Making a bootstrap see the offset charge of a Cooper-pair box with Josephson energy −8 cos φ + 0.5 cos 3φ

An island has H = 4(n − g)² + V in units of e²/2C, with V = −8 cos φ + 0.5 cos 3φ and offset charge g = 0.5. The phase has period 2π, and n = −i d/dφ counts Cooper pairs, with no cut-off. Bound the ground energy E₀.

Bounds, including those on ε and the shift, are rounded outwards (lower ones down, upper ones up). Gaps and percentages come from the printed numbers.

The charging energy is 4n² − 4n + 1. With u = exp(iφ), n − g has the same commutators as n, so squares alone can't prove more than the ground energy at g = 0. But charges are integers, which makes P = n(n − 1) nonnegative.

The bound that ignores the offset is min ε, where ε is the local energy of any exp F at g = 0. Take
  F = 0.91 cos φ − 0.02 cos 3φ
  ∂F = −0.91 sin φ + 0.06 sin 3φ
  ε = −1.6634 − 4.36 cos φ + 1.8746 cos 2φ − 0.22 cos 3φ − 0.2184 cos 4φ + 0.0072 cos 6φ
A sum of squares proves ε ≥ −4.59, so E₀ ≥ −4.59. On the charge states −1, 0, 1, 2,
  H = [9, −4, 0, 0.25; −4, 1, −4, 0; 0, −4, 1, −4; 0.25, 0, −4, 9],
and the vector (0.3, 1, 1, 0.3) gives E₀ ≤ −4.190.

Level L imposes ⟨O†O⟩ ≥ 0 on products of up to L of V's exponentials, or up to L − 1 and one charge, and ⟨O†PO⟩ ≥ 0 on products of up to L − 1. The duals are checked exactly. The gap is the distance to the best upper bound, relative to the shift E₀(g) − E₀(0) ≈ 0.0220.

L | free moments | lower bound without P | with P | gap | seconds
1 | 9 | −4.695 | −4.695 | 22 | 0.02
2 | 26 | −4.244 | −4.235 | 0.70 | 0.04
3 | 44 | −4.241639 | −4.2195851 | 7.7×10⁻⁵ | 0.2
4 | 62 | −4.241622698 | −4.219583406 | 4.5×10⁻⁸ | 0.4

A trial state with |n| ≤ 30 gives E₀ ≤ −4.219583405. At g = 0, the last bound without P and a similar trial state put E₀(0) in [−4.241622698, −4.241622597], so the shift lies in [0.022039191, 0.022039293]. At level 2 the heaviest term with P is about 0.79 O†PO, with O ≈ 1 − 0.3u − 0.3u⁻¹, rounded to tenths and without any smaller terms.

kept at level 3 (selected cases) | lower bound | part of the full gain
no P | −4.24164 | 0%
only ⟨P⟩ ≥ 0 | −4.24164 | 0%
⟨O†PO⟩ with up to one exponential | −4.23298 | 39.3%
everything | −4.21959 | 100%

The last optimum without P has ⟨n⟩ = g and ⟨n(n − 1)⟩ = 0.16, so ⟨P⟩ ≥ 0 by itself doesn't exclude it.

As the offset varies:

g | E₀, from level 3 and a trial state
0.1 | [−4.23967, −4.23953]
0.2 | [−4.23419, −4.23406]
0.3 | [−4.227302, −4.227255]
0.4 | [−4.2217170, −4.2217099]